Bounds on the spin states of a dimer of edge-sharing t₂g ions with seven electrons

The cluster has six orbitals and seven electrons, with model parameters in eV:
- ions A and B: orbitals xz, yz and xy at ε = 0, with xz and yz raised by 0.5; U = 5, J = 0.8
Each atom has Σ εᵢnᵢ + U Σ nᵢ↑nᵢ↓, plus Kanamori's (U − 5J/2)nᵢnⱼ − 2J Sᵢ·Sⱼ + J(c†ᵢ↑c†ᵢ↓cⱼ↓cⱼ↑ + h.c.) for each pair of its orbitals. The hopping −t Σσ (c†ᵢσ cⱼσ + h.c.) has t = 0.6 for A(xy)–B(xy); t = −0.2 for A(xz)–B(yz) and A(yz)–B(xz).

E(S) is this finite model's lowest energy with total spin S, measured from 29.4 eV, the rounded minimum without hopping. Which spin is lowest, and how much of the Hilbert space does a proof need?

Bounds are rounded outwards (lower ones down, upper ones up, after a tiny safety margin that can shift even round values). Unless stated otherwise, differences and percentages come from the printed numbers, and those marked ≤ are rounded up.

Write n(s) for an atom with n electrons and spin s. The atomic multiplets used below are
- A and B: 2(1) at 3.1; 2(0) at 4.454 and 4.7; 3(3/2) at 8.8; 3(1/2) at 11.057, 11.2, 12.8 and 12.943; 4(1) at 20.6 and 21.1; 4(0) at 22.2, 22.7 and 22.764; 5(1/2) at 35.5 and 36

Sort the states of spin S into classes by the multiplet on each atom, merging classes that differ by a symmetry of the bond pattern. If a state's parts have lengths xₖ, then ⟨H⟩ ≥ Σ fₖxₖ² − 2Σ τₖₗxₖxₗ, where fₖ is class k's atomic energy and τₖₗ, for l < k, is the norm of the hopping between two classes. So this comparison matrix's lowest eigenvalue bounds E(S) from below. H also conserves the parity of the electron count in each of {A(xz), B(yz)}, {A(yz), B(xz)} and {A(xy), B(xy)}, so each parity sector can have its own matrix, and E(S) is at least the least of their bounds. Numerically a lowest state lies in (even, even, odd) for S = 1/2, 3/2 and 5/2. There the matrix has 18 classes for S = 1/2, six classes for S = 3/2 and one class for S = 5/2, of which the table lists the main ones. Hopping within a class lowers f by the amount shown.

class | A B | f | τ to earlier rows, S = 1/2 | τ to earlier rows, S = 3/2 | τ to earlier rows, S = 5/2 | x² at the bound, S = 5/2 | true weight
1 | 4(1) 3(3/2) | 0 | 0.200 within | 0.400 within | 0.600 within | 1.000 | 1.000
2 | 4(0) 3(3/2) | 1.6 | no such state | – | no such state | – | –
3 | 4(1) 3(1/2) | 2.4 | 0.566 to 1, 0.200 within | 0.447 to 1, 0.600 to 2, 0.400 within | no such state | – | –
4 | 4(1) 3(1/2) | 2.757 | 0.286 to 1, 0.0875 to 3, 0.0705 within | 0.226 to 1, 0.175 to 2, 0.175 to 3, 0.141 within | no such state | – | –
5 | 4(0) 3(1/2) | 4 | 0.600 to 3, 0.214 to 4, 0.600 within | no such state | no such state | – | –
6 | 4(0) 3(1/2) | 4.357 | 0.262 to 3, 0.122 to 4, 0.151 to 5, 0.0705 within | no such state | no such state | – | –
7 | 4(0) 3(1/2) | 4.564 | 0.192 to 4, 0.111 to 6 | no such state | no such state | – | –
8 | 4(1) 3(1/2) | 4.643 | 0.158 to 1, 0.0485 to 3, 0.127 to 4, 0.119 to 5, 0.220 to 6, 0.0827 to 7, 0.230 within | 0.125 to 1, 0.0970 to 2, 0.0970 to 3, 0.254 to 4, 0.459 within | no such state | – | –
9 | 4(0) 3(1/2) | 5.6 | 0.151 to 4, 0.0875 to 6, 0.443 to 7, 0.0840 to 8 | no such state | no such state | – | –
10 | 4(0) 3(1/2) | 6.164 | 0.192 to 4, 0.111 to 6, 0.0827 to 8, 0.326 within | no such state | no such state | – | –
11 | 4(0) 3(1/2) | 6.243 | 0.145 to 3, 0.220 to 4, 0.0840 to 5, 0.127 to 6, 0.0478 to 7, 0.398 to 8, 0.0485 to 9, 0.0478 to 10, 0.230 within | no such state | no such state | – | –
12 | 5(1/2) 2(1) | 9.2 | 0.327 to 1, 0.100 to 3, 0.262 to 4, 0.245 to 5, 0.454 to 6, 0.128 to 7, 0.145 to 8, 0.173 to 9, 0.128 to 10, 0.252 to 11 | 0.258 to 1, 0.200 to 2, 0.200 to 3, 0.525 to 4, 0.291 to 8 | no such state | – | –
13 | 5(1/2) 2(0) | 10.8 | 0.300 to 3, 0.454 to 4, 0.173 to 5, 0.262 to 6, 0.0738 to 7, 0.252 to 8, 0.100 to 9, 0.0738 to 10, 0.145 to 11 | no such state | no such state | – | –
14 | 5(1/2) 2(0) | 11.054 | 0.324 to 4, 0.187 to 6, 0.0582 to 8, 0.176 to 10, 0.0336 to 11 | no such state | no such state | – | –

With their entries unrounded, the whole matrices' lowest eigenvalues are at least −0.3911, −0.5286 and −0.6001. Next, keep all states below a cut in f. Alone they give an upper bound. Keeping their coupling to the rest, whose own block is replaced by floors from its comparison matrix, gives a lower bound. For S = 5/2 the cuts keep 6, 6, 6, 6 and 6 of 6 states. The last row is a verified diagonalization, and the others took 0.5 s in all.

method | E(1/2) | E(3/2) | E(5/2)
classes by charge alone | ≥ −0.463 | ≥ −0.560 | ≥ −0.601
classes by multiplet | ≥ −0.392 | ≥ −0.530 | ≥ −0.601
classes by multiplet and parity | ≥ −0.392 | ≥ −0.529 | ≥ −0.601
cut at 1 eV | [−0.392, −0.199] | [−0.529, −0.399] | [−0.601, −0.599]
cut at 3 eV | [−0.385, −0.336] | [−0.494, −0.478] | [−0.601, −0.599]
cut at 6 eV | [−0.368, −0.342] | [−0.493, −0.482] | [−0.601, −0.599]
cut at 10 eV | [−0.359, −0.357] | [−0.493, −0.492] | [−0.601, −0.599]
cut at 16 eV | [−0.359, −0.358] | [−0.493, −0.492] | [−0.601, −0.599]
all states | [−0.3586, −0.3585] | [−0.4925, −0.4924] | [−0.6001, −0.5999]

For S = 5/2 the multiplet bound in the sector shown is tight to 10⁻⁶ eV before rounding. The ground state is a sextet, and the quartet is 107.4 to 107.7 meV higher. Given its upper bound, the rows down to classes by charge alone already exclude the other spins shown. Successive intervals from S = 1/2 are in the ratio 1 : 0.80, where a Heisenberg coupling gives 1 : 5/3 and pure double exchange gives equal ones.

With every hopping scaled, the bound by multiplet and parity and a numerical eigenvector give these brackets.

factor | E(1/2) | E(3/2) | E(5/2) | width/|E(5/2)|
0.25 | [−0.06139, −0.06093] | [−0.10723, −0.10667] | [−0.15001, −0.14999] | ≤0.02%
0.5 | [−0.1462, −0.1423] | [−0.2299, −0.2253] | [−0.30001, −0.29999] | ≤0.01%
1.5 | [−0.749, −0.633] | [−0.909, −0.791] | [−0.90001, −0.89999] | ≤0.01%
2 | [−1.230, −0.955] | [−1.371, −1.114] | [−1.20001, −1.19999] | ≤0.01%